Twelve bosons on Haldane's sphere at 2l = 16 with gate-screened repulsion

N = 12 bosons share the 17 orbitals of one Landau level on a sphere, a finite shell with l = 8. That is one flux quantum above the value 2l = (3/2) N − 3 of Jain's ν = 2/3 state. With n_m the number of pairs of angular momentum 2l − m (m even), and Haldane's pseudopotentials V_m as coefficients,
H = 0.7082 n₀ + 0.1622 n₂ + 0.0913 n₄ + 0.0642 n₆ + 0.0506 n₈ + 0.0429 n₁₀ + 0.0384 n₁₂ + 0.0359 n₁₄ + 0.035 n₁₆.
These are the rounded values for 1/r − 1/√(r² + 16) (in units of e²/εℓ) in the n = 0 Landau level, with r the chord in magnetic lengths ℓ and radius √8. There is no neutralizing background. Bound the ground-state energy E.

Bounds are rounded outwards (lower ones down, upper ones up), and the certificate's constant down. Gaps come from the printed numbers, and the shares of the excess are rounded to sum to 100%.

The 9 numbers n_m ≥ 0 sum to 66. Spread evenly over the pair states they give 14.53, the mean energy of all 3.0×10⁷ states. The occupations 20000400000400002 of the L_z orbitals give E ≤ 10.42. An unrestricted condensate (0.1 s) gives E ≤ 11.56. The best vector in 553,981 occupation states (88 s) gives E ≤ 7.99. Gaps to the best upper bound are given as shares of the 6.54 gained below that mean.

Minimizing ⟨H⟩ over mean n_m, under conditions that every state obeys, bounds E from below. The rank-k density multipole has the square G_k = 12 + 2 Σ R_k(m) n_m ≥ 0, where the 6j symbol in R_k(m) = 17(−1)^m{8 8 16−m; 8 8 k} makes it a polynomial in x = (16 − m)(17 − m)/144 − 1: R₁ = x, R₂ = (144 x² + x − 48)/95.
With G₁ alone, the minimum 5.05 has n₄ = 30 and n₆ = 36, where R₁ ≈ 0.083, −0.236 and G₁ = 0. Dually, with rounded multipliers, every V_m ≥ 0.0842 + 0.0848 R₁, and Σ R_k n_m ≥ −6, so E ≥ 66·0.0842 − 6·0.0848 ≥ 5.04.
With G₁ and G₂ alone, the minimum 6.09 has n₂ = 272/21, n₄ ≈ 37.95 and n₁₆ ≈ 15.10, where R₂ ≈ −0.182, −0.494, 1.000 and G₁ = G₂ = 0. Dually, again with rounded multipliers, every V_m ≥ 0.1104 + 0.1375 R₁ + 0.0620 R₂, so E ≥ 66·0.1104 − 6·0.1995 ≥ 6.08.
With G₁, …, G₃ alone, the minimum 6.53 has n₂ ≈ 26.13, n₄ ≈ 10.81, n₈ ≈ 8.19 and n₁₀ ≈ 20.87, where R₃ ≈ −0.461, −0.145, 0.447, 0.189 and G₁ = G₂ = G₃ = 0.
With G₁, …, G₄ alone, the minimum 6.69 has n₀ ≈ 0.249, n₂ ≈ 28.24, n₆ ≈ 9.74, n₈ ≈ 21.81 and n₁₆ ≈ 5.96, where R₄ ≈ 0.304, −0.285, 0.212, −0.277, 1.000 and G₁ = G₂ = G₃ = G₄ = 0.
Each row gives the bound, and the multipole that its minimum violates most, both from unrounded n_m.
conditions | E ≥ | gap | worst multipole | time
G_k, k ≤ 1 | 5.05 | 45% | G₂ = −48 | <1 ms
G_k, k ≤ 2 | 6.09 | 29% | G₃ = −41 | <1 ms
G_k, k ≤ 3 | 6.53 | 22% | G₄ = −18 | <1 ms
G_k, k ≤ 4 | 6.69 | 20% | G₁₁ = −7.7 | <1 ms
G_k, k ≤ 5 | 6.75 | 19% | all ≥ 0 | 1 ms
Onsager's choice, subtracting the potential's own multipole expansion, gives 5.89 (gap 32%).

A rounded certificate for the full linear program subtracts
0.141 G₁ + 0.125 G₂ + 0.083 G₃ + 0.038 G₄ + 0.009 G₅
from H, leaving the constant −4.7520 and pair energies ≥ 0.1737. So E ≥ 66·0.1737 − 4.7520 ≥ 6.71. The best trial state's excess of 1.28 over that sits, by unrounded values, in G₃ (30%), G₄ (25%), G₂ (17%), G₅ (10%), n₄ (8%) and G₁ (7%), with the other 3% in smaller terms. The unrounded certificate, which isn't printed, proves the stronger 6.75.

In all, 6.75 ≤ E ≤ 7.99, with the lower bound from the unrounded certificate.

The mean n_m at each optimum, and the structure factor from all the unrounded n_m (uncertified):
m | x | spread evenly | linear program | best trial
0 | 0.89 | 14.24 | 0.42 | 3.17
2 | 0.46 | 12.51 | 27.55 | 19.42
4 | 0.08 | 10.78 | 0 | 9.30
6 | −0.24 | 9.06 | 13.44 | 11.87
8 | −0.50 | 7.33 | 16.33 | 8.67
10 | −0.71 | 5.61 | 0 | 6.07
12 | −0.86 | 3.88 | 2.57 | 4.47
14 | −0.96 | 2.16 | 5.69 | 2.54
16 | −1.00 | 0.43 | 0 | 0.49
G_k/12 for k = 1, …, 12, linear program: 0, 0, 0, 0, 0, 3.41, 3.22, 1.62, 2.13, 0.87, 1.11, 1.45.
Best trial: 0.05, 0.15, 0.39, 0.69, 1.18, 1.93, 2.20, 1.90, 1.63, 1.55, 1.64, 1.75.

Adding ⟨H⟩ ≤ 7.99 and extremizing each quantity proves that every ground state has 0.42 ≤ ⟨n₀⟩ ≤ 3.72, 11.01 ≤ ⟨n₂⟩ ≤ 29.38, ⟨G₇⟩ ≤ 59.50 and G₁ ≤ 8.72. As L(L + 1) = 72 G₁, its angular momentum is L ≤ 24, out of a possible 96.